Bottom of the lowest band, from local energies, in a one-dimensional lattice with a centre of inversion

A particle in the infinite continuum has H = −∇² + V, where

V = −6 C₁ + 2 C₂ − 3 C₃
C₁ = cos 3x
C₂ = cos 5x
C₃ = cos 6x

Here x is the position times the lattice's wave number b, and energies are in units of ħ²b²/2m. Bound the least energy E₀, which is measured from V's mean.

Bounds are rounded outwards (lower ones down, upper ones up). Percentages come from the printed numbers.

Term by term V ≥ −(6×1 + 2×1 + 3×1) = −11, and subdividing the cell proves V ≥ v = −10.2. To improve on E₀ ≥ −10.2, write H = (∇ + ∇S)†·(∇ + ∇S) + ε, with S real and periodic. Here ε = V + ∇²S − |∇S|² is the local energy of exp(−S). The first term is nonnegative and annihilates exp(−S), so min ε ≤ E₀ ≤ max ε (Barta).

Build S from C₁, C₂ and C₃. Each symmetrized wave C below has −∇²C = tC, so its coefficient in ∇Cᵢ·∇Cⱼ is that in CᵢCⱼ times (tᵢ + tⱼ − t)/2.

wave | t | size at most
C₁ | 9 | 1
C₂ | 25 | 1
C₃ | 36 | 1
C₄ = cos x | 1 | 1
C₅ = cos 2x | 4 | 1
C₆ = cos 8x | 64 | 1
C₇ = cos 9x | 81 | 1
C₈ = cos 10x | 100 | 1
C₉ = cos 11x | 121 | 1
C₁₀ = cos 12x | 144 | 1

C₁² = 1/2 + (1/2) C₃, so |∇C₁|² = 9/2 − (9/2) C₃
C₁C₂ = (1/2) C₅ + (1/2) C₆, so ∇C₁·∇C₂ = (15/2) C₅ − (15/2) C₆
C₁C₃ = (1/2) C₁ + (1/2) C₇, so ∇C₁·∇C₃ = 9 C₁ − 9 C₇
C₂² = 1/2 + (1/2) C₈, so |∇C₂|² = 25/2 − (25/2) C₈
C₂C₃ = (1/2) C₄ + (1/2) C₉, so ∇C₂·∇C₃ = 15 C₄ − 15 C₉
C₃² = 1/2 + (1/2) C₁₀, so |∇C₃|² = 18 − 18 C₁₀

For S = s₁C₁ + s₂C₂ + s₃C₃, ε has mean −4.5 s₁² − 12.5 s₂² − 18 s₃², and its terms include C₁ times −6 − 9 s₁ − 18 s₁s₃, C₂ times 2 − 25 s₂ and C₃ times −3 − 36 s₃ + 4.5 s₁².

The coefficients −2/3, 0.08 and −1/12 would make ∇²S cancel V. Tuned for a term-by-term estimate, S = −0.7 C₁ + 0.054 C₂ − 0.022 C₃ gives
ε = −2.250162 + 0.0228 C₁ + 0.65 C₂ − 0.003 C₃ + 0.03564 C₄ + 0.567 C₅ − 0.567 C₆ + 0.2772 C₇ + 0.03645 C₈ − 0.03564 C₉ + 0.008712 C₁₀.
The waves add up to at most 2.204 in size, so E₀ ≥ −4.46.

Tuned for the true minimum, S = −0.66 C₁ + 0.059 C₂ − 0.012 C₃ gives
ε = −2.0063045 − 0.20256 C₁ + 0.525 C₂ − 0.6078 C₃ + 0.02124 C₄ + 0.5841 C₅ − 0.5841 C₆ + 0.14256 C₇ + 0.0435125 C₈ − 0.02124 C₉ + 0.002592 C₁₀.
At x = π, ε ≈ −3.03, and subdivision proves −3.04 ≤ ε ≤ −0.1 everywhere.

Since min ε is concave in S, it can be maximized numerically, and then proved by subdivision. The listed waves join S in order of their terms' sizes in the last ε above. The shortfall is measured from the upper end of −2.4902 ≤ E₀ ≤ −2.4901, which Ritz's method and a Schur complement give in 54 fully symmetric functions (the ground state is positive, so it has that symmetry).

waves in S | rounded coefficients of C₁, C₂, C₃ | E₀ ≥ | relative shortfall | time
C₁, C₂ and C₃ | −0.66, 0.060, −0.012 | −3.029 | 22% | 18 ms
+ C₅, C₆ | −0.69, 0.064, −0.017 | −2.673 | 7.3% | 12 ms
+ C₄, C₇, C₈ | −0.67, 0.059, −0.018 | −2.573 | 3.3% | 15 ms
+ C₉, C₁₀ | −0.64, 0.047, −0.024 | −2.538 | 1.9% | 15 ms

Add one wave to C₁, C₂ and C₃ and optimize again, for six of the seven others. C₅ with a rounded coefficient of 0.044 gives E₀ ≥ −3.009 (removing 3.7% of the shortfall), C₆ with −0.011 gives −2.754 (51%), C₈ with 0.0018 gives −2.972 (11%) and C₉ with −0.0016 gives −2.937 (17%). C₄ and C₇ each remove little or nothing.

Second-order perturbation theory gives −6²×(1/2)/9 − 2²×(1/2)/25 − 3²×(1/2)/36 ≈ −2.205, which is provably too high, by about 11% of |E₀|.